Lowest level of a polyomino of 19 squares with hard, attractive and free walls

· · A · · · ·
· B C D E F G
· H I J K L ·
· M N · · · ·
O P Q · · · ·
· R S · · · ·

In the union of these 19 unit squares, a particle has the energy ∫|∇ψ|² + ∮αψ², so that ∂ψ/∂n + αψ = 0 on the boundary. Here α = 0 (free, or Neumann) along the left of O and the top of B; α = −1 along the right of A and the right of G; and α = ∞ (hard, ψ = 0) on every other wall. Bound the lowest eigenvalue λ, in the continuum, and decide its sign. Where is the coarse lower bound's slack?

Bounds are rounded outwards (lower ones down, upper ones up). Gaps come from the printed numbers.

Along a straight run of squares, the energy per unit probability is at least the lowest level of an interval with the same length and end coefficients.

direction | runs | length | α at the ends | level ≥
along x | A | 1 | −1, ∞ | 0
along x | BCDEFG | 6 | −1, ∞ | −1.000
along x | HIJKL | 5 | ∞, ∞ | 0.394
along x | MN, RS | 2 | ∞, ∞ | 2.467
along x | OPQ | 3 | 0, ∞ | 0.274
along y | ACINQS | 6 | ∞, ∞ | 0.274
along y | BHMPR | 5 | 0, ∞ | 0.098
along y | DJ, EK, FL | 2 | ∞, ∞ | 2.467
along y | G, O | 1 | ∞, ∞ | 9.869

No square's two runs are cheaper than B's, so slicing gives λ ≥ −0.902.

From above, try a piecewise bilinear ψ with these corner values:

 ·  ·  0  0  ·  ·  ·  ·
 ·  0  0  0  0  0  0  0
 ·  0 14 15  9  4  0  0
 ·  0 15  0  0  0  0  ·
 0  0  9  0  ·  ·  ·  ·
 0  0  4  0  ·  ·  ·  ·
 ·  0  0  0  ·  ·  ·  ·

Summed over A to S, ∫|∇ψ|² = (0 + 784 + 1264 + 954 + 316 + 64 + 0 + 1264 + 844 + 954 + 316 + 64 + 954 + 954 + 0 + 316 + 316 + 64 + 64)/6 = 1582 and ∫ψ² = (0 + 784 + 2524 + 1764 + 532 + 64 + 0 + 2524 + 4714 + 1764 + 532 + 64 + 1764 + 1764 + 0 + 532 + 532 + 64 + 64)/36 = 3331/6. The integral of ψ² is 0 where α = −1. So λ ≤ 9492/3331 ≤ 2.850.

Hersch's method gives each shared edge its own number p, and adds p∫ψ² over that edge to the energy on one side and −p∫ψ² on the other, which changes nothing in total. Each square then separates into intervals with these Robin coefficients at their ends (α at walls), and λ is at least the lowest square's level. The table gives each interval's two coefficients and its ground state, with rounded constants and coordinates measured within the square, and adds up the exact levels, each rounded down.

square | x ends: ground state | y ends: ground state | level ≥
A | (∞, −1): x | (−0.3, ∞): sin(1.35(1−y)) | 1.829
B | (∞, −0.4): sin(1.26x) | (0.1, 0): cos(0.311(1−y)) | 1.598 + 0.096 = 1.694
C | (0.4, 1): cos(1.09x − 0.35) | (0.2, 0.3): cos(0.691y − 0.28) | 1.193 + 0.477 = 1.670
D | (−1, 0.9): cosh(1.02(1−x) + 1.4) | (0.1, ∞): sin(1.63(1−y)) | −1.033 + 2.663 = 1.630
E | (−0.9, 1.2): sinh(0.844(1−x) + 0.87) | (0, ∞): cos(πy/2) | −0.712 + 2.467 = 1.755
F | (−1.2, 2.8): sinh(1.08(1−x) + 0.41) | (0.2, ∞): sin(1.69(1−y)) | −1.177 + 2.851 = 1.674
G | (−2.8, −1): cosh(2.84(1−x) − 0.37) | (∞, ∞): sin(πy) | −8.067 + 9.869 = 1.802
H | (∞, −0.5): sin(1.17x) | (0.5, −0.1): cos(0.555y − 0.73) | 1.358 + 0.308 = 1.666
I | (0.5, 0.8): cos(1.08x − 0.44) | (1.1, −0.2): sin(0.720y + 0.58) | 1.155 + 0.518 = 1.673
J | (−0.8, 0.9): sinh(0.775(1−x) + 1.3) | (∞, −0.1): sin(1.50y) | −0.601 + 2.263 = 1.662
K | (−0.9, 1.1): sinh(0.862(1−x) + 1.1) | (∞, 0): sin(πy/2) | −0.743 + 2.467 = 1.724
L | (−1.1, ∞): sinh(0.553(1−x)) | (∞, −0.2): sin(1.43y) | −0.307 + 2.050 = 1.743
M | (∞, −0.3): sin(1.35x) | (0.6, −0.5): sinh(0.440y + 0.94) | 1.829 − 0.194 = 1.635
N | (0.3, ∞): sin(1.74(1−x)) | (0.7, −1.1): cosh(1.15y + 0.70) | 3.032 − 1.334 = 1.698
O | (0, −2.8): cosh(2.82x) | (∞, ∞): sin(πy) | −7.953 + 9.869 = 1.916
P | (2.8, 0.2): sin(1.29x + 0.43) | (1.4, −0.6): sinh(0.178y + 0.13) | 1.669 − 0.032 = 1.637
Q | (−0.2, ∞): sin(1.43(1−x)) | (1, −0.7): sinh(0.604y + 0.70) | 2.050 − 0.365 = 1.685
R | (∞, 0.3): sin(1.74x) | (∞, −1.4): sinh(1.14y) | 3.032 − 1.301 = 1.731
S | (−0.3, ∞): sin(1.35(1−x)) | (∞, −1): y | 1.829

Hence λ ≥ 1.630, set by D. Subdividing tightens this. Each row below uses the optimal p on its grid for the lower bound, and Rayleigh–Ritz with piecewise biquadratic functions for the upper one. The best trial state's kinetic energy is 2.11. Graded parts grow as 1:3:5:… from both ends.

parts per side | numbers p | functions | lower | upper | gap/kinetic energy | time
1 | 25 | 55 | 1.689 | 2.195 | 24% | 10 ms
2 equal | 126 | 265 | 1.848 | 2.148 | 14% | 20 ms
4 graded | 556 | 1141 | 1.977 | 2.104 | 6.0% | 70 ms
8 graded | 2328 | 4717 | 2.035 | 2.086 | 2.4% | 0.3 s
16 graded | 9520 | 19165 | 2.058 | 2.079 | 1.0% | 1.5 s

The attraction is too weak to pull λ below zero, which the printed certificate is the first to prove.

With undivided squares, the best p makes all 19 levels equal, and their Lagrange multipliers act as probabilities. On the best trial state the 19 inequalities have a total slack of 2.079 − 1.689 ≈ 0.39. The shares, uncertified, are:

square | multiplier | trial probability | slack
I | 19.4% | 24.1% | 15.9%
C | 26.7% | 19.1% | 37.2%
H | 7.6% | 10.6% | 1.1%
J | 6.8% | 8.0% | 2.8%
D | 7.4% | 7.9% | 5.2%
B | 11.0% | 7.7% | 14.6%
N | 4.0% | 6.5% | 3.8%
M | 3.2% | 5.5% | 0.4%
P | 1.0% | 2.1% | 1.8%
A | 9.6% | 2.0% | 16.6%
E, K (each) | 1.1% | 1.9% | 0.1%
Q | 0.7% | 1.7% | 0.1%
the other six together | 0.4% | 1.0% | 0.3%